Delsarte–Yudin bounds for 55 particles on the sphere S⁴ with the soft-core repulsion 1/(1 + r³)

N = 55 classical particles lie on the unit sphere in ℝ⁵, and r is the chord between two. The energy E sums 1/(1 + r³) over all 1485 pairs, and E₀ is its minimum. Particles may coincide.

Bounds are rounded outwards (lower ones down, upper ones up). Gaps and the slack on the trial come from the printed bounds.

Write 1/(1 + r³) as f(t), with t = x·y = 1 − r²/2. The zonal polynomials of S⁴ are P₁ = t, P₂ = (5t² − 1)/4, P₃ = (7t³ − 3t)/4, P₄ = (21t⁴ − 14t² + 1)/8, P₅ = (33t⁵ − 30t³ + 5t)/8, … By the addition theorem, each structure factor S_k = 1 + (2/55) Σ_pairs P_k(t) is a sum of squares. For h = Σ c_k P_k,
E = 1512.5 c₀ − 27.5 h(1) + Σ_pairs (f − h) + 27.5 Σ_(k≥1) c_k S_k,
so E₀ ≥ 1512.5 c₀ − 27.5 h(1) if h ≤ f and c₁, c₂, … ≥ 0. Numerically f = 0.320 + 0.374 P₁ + 0.250 P₂ + 0.110 P₃ + 0.0215 P₄ − 0.0150 P₅ − 0.0215 P₆ − 0.0166 P₇ + … The negative P₅ term rules out h = f.

Linear programs find h, and interval arithmetic proves h ≤ f. The dual optimum (uncertified) gives a particle w partners at each contact point t, and its first negative S_k shows the least degree worth trying next.
degree | t (w) with w ≥ 0.01 | f(t) | lower bound | next S_k ≤ −0.002 (k ≤ 20) | seconds
1 | −0.019 (54) | 0.256 | 380.0 | S₂ = −12 | 0.07
2 | −1 (8.7), 0.17 (45.3) | 0.111, 0.319 | 423.4 | S₃ = −13 | 0.06
3 | −0.5 (23.5), 0.334 (29.7), 1 (0.82) | 0.161, 0.394, 1 | 448.67 | S₄ = −2.8 | 0.04
4 | −0.547 (20.3), 0.261 (32), 1 (1.8) | 0.155, 0.358, 1 | 449.064 | S₇ = −0.66 | 0.04
7 | −0.605 (11.4), −0.427 (9.9), 0.274 (31), 1 (1.7) | 0.148, 0.172, 0.364, 1 | 449.198 | – | 0.04

The best of 300 descents puts the particles on 21 sites, to within r = 0.02: 13 sites holding 3 and 8 sites holding 2. Between sites t runs from −0.679 to 0.43. Its S_k start 0.00091, 0.0033, 0.018, 0.48, 6.6, 4.1, 0.51. Its verified energy gives 449.198 ≤ E₀ ≤ 449.681. Random positions average 474.94, so the correlation energy (the amount that the upper bound saves) is 25.26. Relative to the correlation energy, the gap is 276% at degree 1, 104% at 2, 4.0% at 3, 2.4% at 4 and 1.9% at 7.

A short certificate is exactly
h = 0.31516 + 0.3591 P₁ + 0.2228 P₂ + 0.0871 P₃ + 0.0078 P₄ + 0.008 P₇,
with h ≤ f proved on 26 subintervals. It has h(1) = 0.99996 against f(1) = 1, so E₀ ≥ 449.180. Its slack on the trial is 0.501. From unrounded values, the S_k supply 57.7% of that, including S₂ (4.0%), S₃ (8.6%), S₄ (20.8%) and S₇ (22.5%). The table shares out the rest, assigning the trial's pairs to the nearest local minimum of f − h.
t | P₁, P₂, P₃, P₄, P₇ | f | h | pairs | share of slack
−0.61 | −0.61, 0.215, 0.06, −0.163, −0.062 | 0.14753 | 0.14752 | 327 | 1.6%
−0.43 | −0.43, −0.019, 0.183, −0.109, −0.044 | 0.17133 | 0.17132 | 270 | 6.3%
0.274 | 0.274, −0.156, −0.17, 0.008, −0.049 | 0.36368 | 0.36367 | 841 | 34.0%
1 | 1, 1, 1, 1, 1 | 1.00000 | 0.99996 | 47 | 0.4%

The same h gives E₀ ≥ 0.15758N² − 0.49998N for every N.
N | lower | trial's sites × occupancy | upper
53 | 416.143 | 11×3 + 10×2 | 416.626
54 | 432.504 | 12×3 + 9×2 | 433.002
55 | 449.180 | 13×3 + 8×2 | 449.681
56 | 466.172 | 14×3 + 7×2 | 466.666
57 | 483.478 | 15×3 + 6×2 | 483.996

Must particles come close? If all pairs have r ≥ r₀, h ≤ f is only needed there, and degree 20 gives E ≥ 449.279 for r₀ = 0.05, E ≥ 449.500 for r₀ = 0.1 and E ≥ 450.238 for r₀ = 0.2. The last exceeds the upper bound, so every ground state has a pair with r < 0.2.